Bounds on ground-state correlations in the spinless model with two repulsions on the distorted diamond chain at n = 1/3

Spinless fermions move on an infinite one-dimensional lattice with sites A, B and C in each cell. Each cell's bonds, with the far end's cell offset in brackets, are of four types:
  α (strong sides): A–B, C–A(1), with t = 1, V = 3
  β (weak sides): A–C, B–A(1), with t = 0.8, V = 2.4
  γ (farther pairs): B–C, with t = 0, V = 1.5
  δ (farther pairs): A–A(1), with t = 0, V = 1.5
Coordination numbers are 6 for A, and 3 for B and C.

  H = Σ_bonds [−t T_ij + V n_i n_j],

with T_ij = c†_i c_j + h.c. and n_i = c†_i c_i. There are n = 1/3 fermions per site, or 1 per cell, and e is the ground-state energy per site. What can be proved about ⟨n(A0) n(B0)⟩ and ⟨n(B0)⟩ and about other local means, in any ground state averaged over the translations and point symmetries of H? Sites are named by position, so B1 is site B of cell 1.

Bounds and proved ranges are rounded outwards (lower ends down, upper ends up). Percentages and ratios come from the printed numbers.

The state's expectation values (moments) have the given density, and obey four more kinds of constraint. Minimizing and maximizing a mean over all symmetric moments that do so is a semidefinite program, whose dual certifies the range.

Positivity: ⟨O†O⟩ ≥ 0 for every O on one bond, and for all linear combinations of the following. Operators are taken from windows: those of radius 0 to 4, counted in bonds, around the site A0 hold 1, 7, 13, 19 and 25 sites. The largest supplies c_i. That of radius 1 supplies n_i; c†_i c_j; c_i c_j; ñ_i c_j; ñ_i c_l. Here a pair i, j is a bond; l is two bonds from i; ñ_i = n_i − ½. Adjoints are included. Positivity is also imposed for all O on the sites C0 A1 B1 C1 A2 B2. These involve 695 moments and give e ≥ −0.29203.

Energy: a ground state lies below every trial state. Uncorrelated sites, filled at random, have energy 23/45. A Hartree–Fock state with about equal densities on equivalent sites gives e ≤ −0.28338. A matrix-product state of bond dimension 16 gives e ≤ −0.28751. So the moments' energy is held below −0.28751.

Stationarity: ⟨[H, O]⟩ = 0 for every number-conserving O. A search among O of low degree gave 25 independent equations with no new moments, raising the bound to −0.29129. Examples follow.
O = c†_i c_j − h.c., with i = B1, j = A1, gives after merging equivalent terms
  −2⟨n(A1)⟩ + 2⟨n(B1)⟩ + 0.8⟨T(B1,C1)⟩ − 0.8⟨T(A1,A2)⟩ + 0.8⟨T(B0,B1)⟩ + ⟨T(C0,B1)⟩ − 0.9⟨n(C1) T(A1,B1)⟩ + 0.9⟨n(A2) T(A1,B1)⟩ − 1.5⟨n(A0) T(A1,B1)⟩ − 2.4⟨n(B0) T(A1,B1)⟩ − 3⟨n(C0) T(A1,B1)⟩ = 0.
From the best trial state's unrounded means these terms are about −0.383, 0.808, 0.633, −0.101, −0.050, 0.035, −0.020, 0.055, −0.124, −0.431 and −0.422, which cancel to three decimals. Without stationarity, the moments found at the lowest and highest ⟨n(A0) n(B0)⟩ make it 0.10 and −0.13.
O = c†_i c_j − h.c., with i = C1, j = A1, gives after merging equivalent terms
  −1.6⟨n(A1)⟩ + 1.6⟨n(B1)⟩ + ⟨T(B1,C1)⟩ − ⟨T(A1,A2)⟩ + 0.8⟨T(B0,C1)⟩ + ⟨T(C0,C1)⟩ − 1.5⟨n(B1) T(A1,C1)⟩ + 1.5⟨n(A2) T(A1,C1)⟩ − 1.5⟨n(A0) T(A1,C1)⟩ − 2.4⟨n(B0) T(A1,C1)⟩ − 3⟨n(C0) T(A1,C1)⟩ = 0.
From the best trial state's unrounded means these terms are about −0.31, 0.65, 0.79, −0.13, −0.11, −0.06, 0.02, 0.06, −0.10, −0.40 and −0.41, which cancel to two decimals. Without stationarity, the moments found at the lowest and highest ⟨n(A0) n(B0)⟩ make it 0.05 and −0.07.

Stability: the state is a ground state of H − μN for some chemical potential μ, so ⟨O†[H − μN, O]⟩ ≥ 0. This is imposed for linear combinations of one-site operators from the window of radius 1. Since μ is unknown, they have to conserve N. For Hermitian O it is the sum rule ⟨[O, [H, O]]⟩ ≥ 0:
  O = n(A0) gives 2⟨T(A0,B0)⟩ + 1.6⟨T(A0,C0)⟩ ≥ 0.

The table has the proved ranges as constraints are added, and then as some are weakened again.
constraints | ⟨n(A0) n(B0)⟩ | ⟨n(B0)⟩ | seconds
single bonds and energy | 0.0000 to 0.1633 | 0.0810 to 0.4853 | <0.1
positivity and energy | 0.0120 to 0.0395 | 0.3608 to 0.4195 | 3
+ stationarity | 0.0167 to 0.0337 | 0.3761 to 0.4078 | 3
+ stability | 0.0167 to 0.0337 | 0.3761 to 0.4078 | 2
no energy ceiling | 0.0000 to 0.3334 | 0.1451 to 0.4998 | 2
no energy ceiling and no stability | 0.0000 to 0.3334 | 0.1379 to 0.4998 | 2
For ⟨n(A0) n(B0)⟩, stationarity narrows the range by 38%. With no ceiling it is 20 times as wide. For ⟨n(B0)⟩, stationarity narrows the range by 46%. With no ceiling it is 11 times as wide.

With all constraints, the proved ranges are these, beside uncertified values.
mean | bonds apart | proved range | best trial state | mean field
⟨n(B0)⟩ | 0 | 0.3761 to 0.4078 | 0.4042 | 0.4098
⟨n(A0)⟩ | 0 | 0.184 to 0.248 | 0.192 | 0.180
⟨T(A0,B0)⟩ | 1 | 0.379 to 0.463 | 0.398 | 0.385
⟨T(A0,C0)⟩ | 1 | 0.295 to 0.368 | 0.341 | 0.348
⟨T(A0,A1)⟩ | 1 | 0.079 to 0.138 | 0.126 | 0.130
⟨T(B0,C0)⟩ | 1 | 0.467 to 0.805 | 0.791 | 0.813
⟨T(B0,C1)⟩ | 2 | −0.180 to 0.031 | −0.142 | −0.128
⟨T(A0,A2)⟩ | 2 | −0.076 to 0.015 | −0.037 | −0.034
⟨T(B0,B1)⟩ | 2 | −0.073 to 0.096 | −0.063 | −0.065
⟨T(A0,C1)⟩ | 2 | −0.113 to −0.030 | −0.072 | −0.069
⟨T(C0,B1)⟩ | 2 | −0.013 to 0.248 | 0.035 | 0.003
⟨n(A0) n(B0)⟩ | 1 | 0.0167 to 0.0337 | 0.0299 | 0.0369
⟨n(A0) n(A1)⟩ | 1 | 0.031 to 0.077 | 0.037 | 0.028
⟨n(B0) n(C0)⟩ | 1 | 0.001 to 0.088 | 0.005 | 0.003
⟨n(A0) n(C0)⟩ | 1 | 0.034 to 0.059 | 0.050 | 0.044
⟨n(A0) n(B1)⟩ | 2 | 0.054 to 0.114 | 0.076 | 0.073

The ranges prove, for instance, ⟨n(B0)⟩ > ⟨n(A0)⟩, ⟨T(A0,B0)⟩ > ⟨T(A0,C0)⟩, ⟨T(A0,B0)⟩ > ⟨T(A0,A1)⟩ and ⟨T(A0,C0)⟩ > ⟨T(A0,A1)⟩. They exclude the mean-field value of ⟨n(B0)⟩, ⟨n(A0)⟩, ⟨T(B0,C0)⟩, ⟨n(A0) n(B0)⟩ and ⟨n(A0) n(A1)⟩. The energy itself is known to 0.47% of the 0.79862 gained over the uncorrelated sites: −0.29129 ≤ e ≤ −0.28751.